Bounds on the magnetization curve of the spin-1/2 Heisenberg antiferromagnet on the stacked maple-leaf lattice, J = (3/4, 2/3, 1, 1)

Spins 1/2 sit on the infinite stacked maple-leaf lattice (identical layers directly above each other). Its 3D cell has six sites (A1 to A6), and A4(0,−1,0) is A4 shifted by (0,−1,0) cells. Each cell's 21 bonds form four symmetry classes:
class 1, J₁ = 3/4: A1–A2, A1–A5, A2–A5, A3–A4, A3–A6, A4–A6 (in a layer, making triangles)
class 2, J₂ = 2/3: A1–A4(0,−1,0), A2–A6, A3–A5(−1,0,0) (in a layer, making dimers)
class 3, J₃ = 1: A1–A3(1,0,0), A1–A6(0,−1,0), A2–A3, A2–A4(0,−1,0), A4–A5(−1,0,0), A5–A6 (in a layer, making hexagons)
class 4, J₄ = 1: A1–A1(0,0,1), A2–A2(0,0,1), A3–A3(0,0,1), A4–A4(0,0,1), A5–A5(0,0,1), A6–A6(0,0,1) (between layers, making chains)
H = Σ J Sᵢ·Sⱼ − h Σ Sᶻᵢ counts each bond once, with ħ = 1. Bound the ground-state energy per site e at every h ≥ 0, and the field h* at which all spins become polarized.

Decimal bounds and ranges are rounded outwards (lower ends down, upper ends up), the cone's coefficient of sin²θ up and its highest h down. Gaps and the trial energy's size come from the rounded bounds.

Let c₁, c₂, c₃, c₄ be the mean of ⟨S·S⟩ over each class, and m that of ⟨Sᶻ⟩. Then e = (3/4)c₁ + (1/3)c₂ + c₃ + c₄ − hm. A piece with total spin T has Tᶻ ≤ T, so any rising line under its levels, plotted against T, is an operator inequality in Tᶻ. Averaged over the piece's symmetry copies, it holds for these means in any state. S₁, S₂, … are a piece's spins as listed, and a sum of spins shares its letter with its quantum number.

The bond A1–A2 has levels −3/4, 1/4 at T = 0, 1, so c₁ ≥ max[−3/4, 2m − 3/4].
The bond A1–A4(0,−1,0) likewise gives c₂ ≥ max[−3/4, 2m − 3/4].
The bond A1–A3(1,0,0) likewise gives c₃ ≥ max[−3/4, 2m − 3/4].
The bond A1–A1(0,0,1) likewise gives c₄ ≥ max[−3/4, 2m − 3/4].
(a) On the triangle {A1, A5, A3(1,0,0)}, T = S₁+S₂+S₃ gives S₁·S₂ + S₁·S₃ + S₂·S₃ = (1/2)T(T+1) − 9/8. Its lowest level for each T is −3/4, 3/4 at T = 1/2, 3/2, and Tᶻ averages to 3m. So
  c₁ + c₂ + c₃ ≥ max[−3/4, (9/2)m − 3/2].
(b) On the 5-site piece {A1, A1(0,0,1), A1(0,0,−1), A5, A3(1,0,0)}, K = S₄+S₅, L = S₂+S₃+K and T = S₁+L give 2S₁·L + S₄·S₅ = T(T+1) − L(L+1) + (1/2)K(K+1) − 3/2. Its lowest level for each T is −11/4, −11/4, 9/4 at T = 1/2, 3/2, 5/2, and Tᶻ averages to 5m. So
  2c₁ + c₂ + 2c₃ + 4c₄ ≥ max[−11/4, 25m − 41/4].
(c) The triangle {A1, A2, A5} has the levels of (a), and Tᶻ averages to 3m. So
  3c₁ ≥ max[−3/4, (9/2)m − 3/2].
(d) On the square {A1, A3(1,0,1), A1(0,0,1), A3(1,0,0)} (opposite corners first), K = S₁+S₂, L = S₃+S₄ and T = K+L give K·L = (1/2)T(T+1) − (1/2)L(L+1) − (1/2)K(K+1). Its lowest level for each T is −2, −1, 1 at T = 0, 1, 2, and Tᶻ averages to 4m. So
  2c₃ + 2c₄ ≥ max[−2, 4m − 2, 8m − 3].

Minimizing e under these, with c₁ ≤ 1/4, c₂ ≤ 1/4, c₃ ≤ 1/4, c₄ ≤ 1/4 and |m| ≤ 1/2, gives a broken line:
h | optimal c₁, c₂, c₃, c₄ | optimal m | e ≥
0 to 10/9 | −1/4, 1/4, −3/4, −1/4 | 0 | −53/48
10/9 to 185/72 | −1/4, −7/36, −11/36, −13/36 | 1/6 | −397/432 − (1/6)h
185/72 to 33/8 | −13/56, −3/14, −1/4, −11/28 | 5/28 | −199/224 − (5/28)h
33/8 to 131/24 | −1/8, 0, −1/4, −1/4 | 1/4 | −19/32 − (1/4)h
above 131/24 | 1/4, 1/4, 1/4, 1/4 | 1/2 | 37/48 − (1/2)h
As e is concave in h, and its slope is at least −1/2, only the corners need proof, each by a positive combination of the inequalities:
  h = 0: e = (1/6)(−c₂) + (1/4)c₃ + (1/4)(c₁ + c₂ + c₃) + (1/4)(2c₁ + c₂ + 2c₃ + 4c₄) ≥ −1/24 − 3/16 − 3/16 − 11/16 = −53/48
  h = 10/9: e = (2/9)(c₁ + c₂ + c₃) + (1/9)(2c₁ + c₂ + 2c₃ + 4c₄) + (11/36)c₁ + (5/9)(c₃ + c₄ − 2m) ≥ −1/6 − 11/36 − 11/144 − 5/9 = −53/48
  h = 185/72: e = (1/9)(2c₁ + 2c₂ + 2c₃ − 9m) + (1/9)(2c₁ + c₂ + 2c₃ + 4c₄) + (11/72)(2c₁ − 3m) + (5/9)(c₃ + c₄ − 2m) ≥ −1/3 − 11/36 − 11/72 − 5/9 = −97/72
  h = 33/8: e = (1/3)(c₄ − 2m) + (1/6)(2c₁ + 2c₂ + 2c₃ − 9m) + (5/24)(2c₁ − 3m) + (2/3)(c₃ + c₄ − 2m) ≥ −1/4 − 1/2 − 5/24 − 2/3 = −13/8
  h = 131/24: e = (2/3)(c₃ − 2m) + (c₄ − 2m) + (1/6)(2c₁ + 2c₂ + 2c₃ − 9m) + (5/24)(2c₁ − 3m) ≥ −1/2 − 3/4 − 1/2 − 5/24 = −47/24

Trial states give upper bounds. In the cone state the spins have azimuth 0° at A1, 120° at A2, 285° at A3, 165° at A4, 240° at A5, 45° at A6, advancing by 240°, 240° and 180° per cell along the axes, and one polar angle θ. So e ≤ −0.5636 sin²θ + (37/48) cos²θ − (1/2)h cos θ, which is least at cos θ ≈ 0.1873 h, up to 1.
State 1 has all spins up: c₁ = 1/4, c₂ = 1/4, c₃ = 1/4, c₄ = 1/4 and m = 1/2, so e ≤ 37/48 − (1/2)h.

The pieces are added one at a time below. Gaps are relative to 0.563, the size of the trial energy at h = 0. The last column is what the inequalities allow once e is at most the trial energy, before that is rounded.
h | e ≥ from bonds | with (a) | with (b) | with (c) | with (d) | e ≤ | gap | m over its saturated value
0 | −2.313 | −1.605 | −1.105 | −1.105 | −1.105 | −0.563 (cone) | 96% | ≤ 0.52
1 | −2.313 | −1.605 | −1.167 | −1.132 | −1.105 | −0.610 (cone) | 88% | ≤ 0.61
2 | −2.313 | −1.605 | −1.341 | −1.310 | −1.253 | −0.750 (cone) | 89% | ≤ 0.70
3 | −2.313 | −1.667 | −1.538 | −1.498 | −1.425 | −0.985 (cone) | 78% | ≤ 0.80
4 | −2.313 | −1.792 | −1.735 | −1.685 | −1.603 | −1.312 (cone) | 52% | 0.14 to 0.89
5 | −2.313 | −1.952 | −1.932 | −1.873 | −1.844 | −1.734 (cone) | 20% | 0.32 to 0.98

Above h = 131/24 the lower bound equals the polarized state's energy, so h* ≤ 131/24. The cone is lower than that state up to h = 5.337. So 5.337 ≤ h* ≤ 5.459.